A ground-state bootstrap for a spin-½ chain with XYY, YZY and X terms

Each site n ∈ ℤ has a spin ½, with Pauli matrices Xₙ, Yₙ, Zₙ, and

H = Σₙ [XₙYₙ₊₁Yₙ₊₂ − 0.5 YₙZₙ₊₁Yₙ₊₂ + 0.75 Xₙ].

Without a trial state, bound ⟨YₙZₙ₊₁Yₙ₊₂⟩ and the energy per site, e, in every translation-invariant ground state.

Bounds are rounded outwards (lower ones down, upper ones up). Widths and percentages come from the printed bounds.

A ground state is stationary and no local operator A can lower its energy, so ⟨[H, A]⟩ = 0 and ⟨A†[H, A]⟩ ≥ 0. Here

[H, Xₙ] = 2i(−Xₙ₋₂Yₙ₋₁Zₙ + 0.5Yₙ₋₂Zₙ₋₁Zₙ − Xₙ₋₁ZₙYₙ₊₁ − 0.5Yₙ₋₁YₙYₙ₊₁ + 0.5ZₙZₙ₊₁Yₙ₊₂),
[H, Yₙ] = 2i(0.75Zₙ + 0.5Yₙ₋₁XₙYₙ₊₁ + ZₙYₙ₊₁Yₙ₊₂),
[H, Zₙ] = 2i(−0.75Yₙ + Xₙ₋₂Yₙ₋₁Xₙ − 0.5Yₙ₋₂Zₙ₋₁Xₙ + Xₙ₋₁XₙYₙ₊₁ − 0.5XₙZₙ₊₁Yₙ₊₂ − YₙYₙ₊₁Yₙ₊₂).

A semidefinite program over locally translation-invariant density matrices on four spins gives only ⟨YₙZₙ₊₁Yₙ₊₂⟩ ≥ −1. Each line adds one equation, or the real part of one inequality, rescaled and with its strings translated to the origin. It was picked for its gain and brevity, from up to 12 violated ones tried at that step. Its value at the previous optimum and the program's new bound follow. Any last steps that gained almost nothing are left out.
- A = Y₁ + iX₁X₂: ⟨3X₁ + 12X₁Y₂Y₃ − 14Y₁Z₂Y₃⟩ ≤ 0 (was 14.00), and now ⟨YₙZₙ₊₁Yₙ₊₂⟩ ≥ −0.544.
- A = Y₁X₂ − iZ₁X₂: ⟨3X₁ + 4X₁Y₂Y₃ − 5Y₁Z₂Y₃ − 2X₁Y₂Z₃Y₄⟩ ≤ −3 (was −0.51), and now ⟨YₙZₙ₊₁Yₙ₊₂⟩ ≥ −0.323.
- A = X₁Y₂: ⟨X₁Z₂ + 2Y₁Y₂ + 4X₁Y₂Z₃Y₄ − 4X₁Z₂Y₃Y₄ − 2Y₁Z₂Z₃Y₄⟩ = 0 (was 1.31), and now ⟨YₙZₙ₊₁Yₙ₊₂⟩ ≥ −0.288.
- A = Y₁Z₂: ⟨3Y₁Y₂ − 3Z₁Z₂ − 4X₁X₃ + 2Y₁X₂Z₃Y₄ + 4Y₁Y₂Y₃Y₄⟩ = 0 (was −1.27), and now ⟨YₙZₙ₊₁Yₙ₊₂⟩ ≥ −0.277.

Starting afresh from ⟨YₙZₙ₊₁Yₙ₊₂⟩ ≤ 1:
- A = 2Y₁ − iZ₁ − iX₁X₂: ⟨15X₁ + 18Y₁Y₂ − 3Z₁X₂ + 4X₁Z₃ + 36X₁Y₂Y₃ + 2Y₁Z₂Z₃Y₄⟩ ≤ −12 (was 0.00), and now ⟨YₙZₙ₊₁Yₙ₊₂⟩ ≤ 0.925.
- A = Y₁X₂: ⟨2Y₁Y₂ − 3Z₁X₂ + 4X₁Z₃ − 2Y₁Z₂Z₃Y₄⟩ = 0 (was −1.11), and now ⟨YₙZₙ₊₁Yₙ₊₂⟩ ≤ 0.886.

Starting afresh from e ≤ 1.139:
- A = Y₁Y₂ − 2iY₁Z₂ − Z₁Z₂: ⟨12X₁ + 6X₁X₂ + 4Y₁Y₂ + 12X₁Y₂Y₃ − Y₁Y₂Z₃ − 5Y₁Z₂Y₃ − Z₁Y₂Y₃ + 2X₁Y₃Y₄ + 4X₁X₂Y₃Y₄ − 2X₁Y₂Z₃Y₄⟩ ≤ −6 (was 23.26), and now e ≤ 0.098.
- A = Y₂ − iZ₂ + iX₁Z₂: ⟨3X₁ − 6X₁X₂ + 28X₁Y₂Y₃ − 12Y₁Z₂Y₃ + 4Z₁Y₂Y₃ − 8X₁Y₃Y₄ − 8X₁X₂Y₃Y₄ + 4X₁Y₂Z₃Y₄⟩ ≤ −6 (was 11.97), and now e ≤ −0.125.
- A = Y₁X₂ − iZ₁X₂: ⟨3X₁ + 4X₁Y₂Y₃ − 5Y₁Z₂Y₃ − 2X₁Y₂Z₃Y₄⟩ ≤ −3 (was 0.23), and now e ≤ −0.210.

The state may be averaged over complex conjugation and over the Pauli strings that commute with H, which settles many equations. With the remaining ones that fit the window (for single strings A within it), and the inequalities of all A on k adjacent spins, the bounds are as follows. Widths are those of e, relative to the estimate |e| ≈ 1.06764 from the trial state below.

spins | k | equations | ⟨YₙZₙ₊₁Yₙ₊₂⟩ | e | width / |e| | time
3 | 1 | 1 | −0.816 to 1.000 | −1.421 to −0.038 | 130% | 0.06 s
4 | 2 | 5 | −0.186 to 0.846 | −1.139 to −0.385 | 71% | 0.1 s
5 | 3 | 22 | 0.158 to 0.582 | −1.07304 to −0.786 | 27% | 2 s
6 | 3 | 92 | 0.194 to 0.521 | −1.071 to −0.813 | 24% | 28 s

A matrix-product state of bond dimension 32 has ⟨YₙZₙ₊₁Yₙ₊₂⟩ = 0.2845 and proves e ≤ −1.06764. On five spins:

conditions | ⟨YₙZₙ₊₁Yₙ₊₂⟩
equations only | −0.729 to 0.729
equations, k = 1 | −0.396 to 0.729
equations, k = 2 | −0.041 to 0.687
equations, k = 3 | 0.158 to 0.582
e ≤ −1.06764 only | 0.233 to 0.409
equations, k = 3, e ≤ −1.06764 | 0.268 to 0.360

The interval from commutators, of width 0.424, is 2.4 times wider than the one from the trial energy, of width 0.176. On five spins positivity alone gives e ≥ −1.07338, and commutators raise that to −1.07304, closing about 6% of its gap to −1.06764. Without a trial state, the best bounds are 0.194 ≤ ⟨YₙZₙ₊₁Yₙ₊₂⟩ ≤ 0.521 and −1.071 ≤ e ≤ −0.813. They come from the first table's row for six spins. The programs' certificates are not printed.